Certifying the spin gap of a C₁₂H₁₂ hydrocarbon with one pentagon in the Hubbard model

The molecule is C₁₂H₁₂, with the SMILES C=CC=C1C(=C)C(=C)C(=C)C1=C. Its 12 carbons, numbered in that order, have one π orbital each, and the 12 bonds are 1–2–3–4–5–6, 7–8, 9–10, 11–12, 4–11, 5–7, 7–9 and 9–11. The Hamiltonian is H = −t Σ hᵢⱼ + U Σ nᵢ↑nᵢ↓, where hᵢⱼ = Σσ (c†ᵢσ cⱼσ + h.c.) hops along a bond. Here t = 1 and U = 1, so energies are in units of t.

For 12 π electrons in this finite lattice model, E(S) is the lowest energy with total spin S. Which spin lies lowest, and by how much?

Bounds are rounded outwards (lower ones down, upper ones up). Gaps and percentages come from the rounded numbers.

The Hückel levels are −2.433, −1.618, −1.356, −1.107, −0.477, −0.359, 0.342, 0.618, 0.738, 1.402, 2.095 and 2.155, so 12 free electrons close a shell below a gap of 0.701. Atom by atom, the frontier orbitals are (0.49, 0.17, −0.42, −0.33, 0.15, 0.43, −0.04, −0.12, −0.04, −0.12, 0.15, 0.43) at −0.359 and (0.44, −0.15, −0.39, 0.28, 0.14, −0.42, 0.09, −0.27, 0.09, −0.27, 0.14, −0.42) at 0.342. The odd ring on atoms 4, 5, 7, 9 and 11 puts the graph outside Lieb's theorem. The table has the first four of the seven possible spins.

S | multiplets | free electrons | E(S) ≤ (Lanczos vector)
0 | 226,512 | −14.70 | −11.973
1 | 382,239 | −14.00 | −11.401
2 | 196,625 | −12.90 | −10.547
3 | 44,044 | −11.06 | −9.083

The trial states suggest Δ = E(1) − E(0) ≈ 0.572, but a positive lower bound on Δ needs a lower bound on E(1) above −11.973. We minimize ⟨H⟩ over moments for which ⟨A†B⟩ is a positive semidefinite matrix, and verify the dual solution in interval arithmetic. The sector enters as ⟨A†Z⟩ = 0 for Z = Σnᵢ − 12 and the total Sᶻ − S and S⁺, which annihilate a multiplet's top state. Moments are averaged over the symmetry (5↔11, 6↔12, 7↔9, 8↔10). Rung 0 draws A and B from 1, cᵢσ, nᵢ, nᵢ↑nᵢ↓, cᵢ↑cᵢ↓ and the spins Sᵢ, and each later rung adds a family, all together with adjoints, spin-rotated images and i ↔ j.

rung | added | moments | seconds | E(0) ≥ | E(1) ≥ | Δ ≥ | Δ ≤
0 | – | 278 and 506 | 0.3 | −14.700 | −13.990 | −2.017 | 3.299
1 | nᵢ↓cᵢ↑ on the 12 atoms | 388 and 726 | 0.5 | −12.146 | −11.695 | 0.278 | 0.745
2 | Sᶻᵢcⱼ↑ + S⁻ᵢcⱼ↓ on the 12 bonds | 773 and 1524 | 3.0 | −12.044 | −11.543 | 0.430 | 0.643
3 | Sᶻᵢcₖ↑ + S⁻ᵢcₖ↓ on the 17 pairs i, k two bonds apart | 1673 and 3513 | 25 | −12.008 | −11.506 | 0.467 | 0.607
4 | c†ᵢσ cⱼσ′ and cᵢσ cⱼσ′ on the 12 bonds | 2049 and 4500 | 55 | −12.006 | −11.499 | 0.474 | 0.605

Rung 1 is the first to prove Δ > 0, and the last bracket is 23% as wide as the expected gap. For the other spins, rung 1 without the condition on S⁺ gives E(S) ≥ −10.775 for all S ≥ 2. So the ground state is a singlet, and these bounds put every other spin at least 0.474 higher. The differences of each rung's two lower bounds, 0.451, 0.501, 0.502 and 0.507 from rung 1 on, are only estimates. At rung 2, a rotation-invariant mixture with only ⟨S²⟩ ≥ 2 has 773 moments and gives E(1) ≥ −12.045, a loss of 0.502. Keeping Sᶻ = 1 but dropping the condition on S⁺ gives −11.543, with no loss at these digits.

Some uncertified moments at rung 4, beside the symmetry-averaged trial states', are:

moment | S = 0, optimum | S = 0, trial | S = 1, optimum | S = 1, trial
⟨Sᶻ₁⟩ | 0.000 | 0.000 | 0.212 | 0.259
⟨Sᶻ₂⟩ | 0.000 | 0.000 | 0.001 | −0.002
⟨Sᶻ₃⟩ | 0.000 | 0.000 | 0.149 | 0.185
⟨Sᶻ₄⟩ | 0.000 | 0.000 | 0.077 | 0.103
⟨Sᶻ₅⟩ | 0.000 | 0.000 | 0.010 | 0.002
⟨Sᶻ₆⟩ | 0.000 | 0.000 | 0.188 | 0.204
⟨Sᶻ₇⟩ | 0.000 | 0.000 | 0.009 | 0.001
⟨Sᶻ₈⟩ | 0.000 | 0.000 | 0.074 | 0.020
⟨h₁₂⟩ | 1.663 | 1.679 | 1.394 | 1.332
⟨h₂₃⟩ | 1.000 | 0.986 | 1.235 | 1.306
⟨h₃₄⟩ | 1.413 | 1.429 | 0.998 | 0.864
⟨h₄₅⟩ | 0.816 | 0.804 | 0.976 | 1.018
⟨h₅₆⟩ | 1.585 | 1.603 | 1.336 | 1.341
⟨h₅₇⟩ | 0.761 | 0.750 | 0.822 | 0.777
⟨h₇₈⟩ | 1.618 | 1.632 | 1.501 | 1.607
⟨h₇₉⟩ | 0.768 | 0.757 | 0.813 | 0.755
electrons per orbital at −0.477 | 1.937 | 1.952 | 1.786 | 1.940
electrons per orbital at −0.359 | 1.925 | 1.947 | 1.193 | 1.018
electrons per orbital at 0.342 | 0.087 | 0.056 | 0.868 | 0.962
electrons per orbital at 0.618 | 0.040 | 0.037 | 0.105 | 0.059

For other values of U the first rungs give these lower bounds on Δ.

U | E(0) ≤ | E(1) ≤ | difference | rung 1 | rung 2
2 | −9.775 | −9.300 | 0.475 | −0.181 | 0.170
4 | −6.734 | −6.395 | 0.339 | −0.756 | −0.142
8 | −3.863 | −3.662 | 0.201 | −0.927 | −0.246
16 | −2.012 | −1.907 | 0.105 | −0.651 | −0.159